The saturation field of the spin-2 Heisenberg J₁–J₂ chain with biquadratic exchange

Each site n ∈ ℤ has a spin Sₙ of length 2 (ħ = 1), and

H = H₀ − h Sᶻ_total, with H₀ = Σₙ [Sₙ·Sₙ₊₁ + 2 Sₙ·Sₙ₊₂ − 0.1 (Sₙ·Sₙ₊₁)² − 0.2 (Sₙ·Sₙ₊₂)²].

Bracket h_sat, the least h at which the polarized state is a ground state.

Bounds and percentage ranges are rounded outwards (lower ends down, upper ends up). Excesses come from the printed numbers.

The polarized state has ⟨H₀⟩ = 4 + 2 × 4 − 0.1 × 16 − 0.2 × 16 = 7.2 per site. A magnon (one spin lowered by a step) of momentum k costs h + T(k), with T(k) = −7.2 + 2.4 cos k + 4.8 cos 2k.

With u = cos k, h + T = h + 9.6u² + 2.4u − 12. This is h at k = 0 and h − 4.8 at k = π. Over all k, the largest root in h occurs at cos k = −1/8. Below it a magnon lowers the energy, so h_sat ≥ h₁ = 12.15, where h + T = 9.6(u + 0.125)².

N magnons that change H₀ by E prove h_sat ≥ −E/N. A site named twice is lowered twice. On Bloch sums of the magnon pairs S₁S₁, S₁S₂, S₁S₃ and S₁S₅ with momentum 0, H₀ changes by [[−21.6, 1.8√6, 3.6√6, 0], [1.8√6, −9.9, 2.4, 0], [3.6√6, 2.4, −15, 4.8], [0, 0, 4.8, −14.4]], with lowest level at most −28.5212, so h_sat ≥ 14.2606, above h₁. Each row below limits the span from the first magnon to the last, in sites, which cramps the larger N.

N | greatest span | states | momentum | mean span | h_sat ≥ | above h₁?
2 | 48 | 49 | 0 | 0.9 | 14.4095 | yes
3 | 24 | 325 | 0.52π | 1.8 | 14.9445 | yes
4 | 12 | 455 | 0 | 2.5 | 15.1935 | yes
5 | 8 | 494 | 0.53π | 4.7 | 14.8255 | yes
6 | 6 | 449 | 0 | 4.0 | 14.4266 | yes

The four magnons favour S₁S₁S₁S₁ (25%), S₁S₁S₁S₃ (10%) and S₁S₃S₃S₃ (10%), with the rest spread over other configurations. A matrix-product state of bond dimension 16 has ⟨H₀⟩ ≤ −0.53982 and ⟨Sᶻ⟩ ≥ 1.49127 per site, which gives h_sat ≥ (7.2 + 0.53982)/(2 − 1.49127) ≥ 15.2140.

From above, H is the sum of the translates of

K = (1/2) (S₁·S₂ + S₂·S₃) + 2 S₁·S₃ − (1/20) [(S₁·S₂)² + (S₂·S₃)²] − (1/5) (S₁·S₃)² − h[(1/3) (Sᶻ₁ + Sᶻ₂ + Sᶻ₃)],

whose polarized state lies below all its states with 1, 2, 3 and 4 magnons beyond h ≈ 16.200, 20.989, 22.182 and 20.767 respectively (no larger number needs more than the highest of these), so h_sat ≤ 22.182. Longer runs of sites, and added terms that cancel between translates, give these upper bounds:

cluster | equal shares | best terms added | excess over 15.2140 | time
S₁S₂S₃ | 22.182 | 16.658 | 9.5% | 0.2 s
S₁…S₄ | 16.979 | 16.429 | 8.0% | 1 s

So 15.2140 ≤ h_sat ≤ 16.429, which exceeds h₁ by 25.2 to 35.3%. The lower bound comes from the matrix-product state, and the upper from the row S₁…S₄, by separate certificates that are not printed.

With coupling g on (Sₙ·Sₙ₊₂)², and 2, 3 and 4 magnons kept within spans of only 32, 16 and 10 sites, which can understate or hide their binding:

g | h₁ | reached at | from 2 to 4 magnons | best upper bound on S₁S₂S₃
−0.1 | 15.3125 | cos k = −3/32 | 15.7911 (N = 2) | 16.6631
−0.3 | 9.025 | cos k = −3/16 | 15.3829 (N = 4) | 17.1307
−0.4 | 6.05 | cos k = −3/8 | 15.7704 (N = 4) | 17.8090
−0.6 | 4.8 | k = π | 16.6999 (N = 4) | 19.7361
−0.8 | 4.8 | k = π | 17.6993 (N = 4) | 21.7033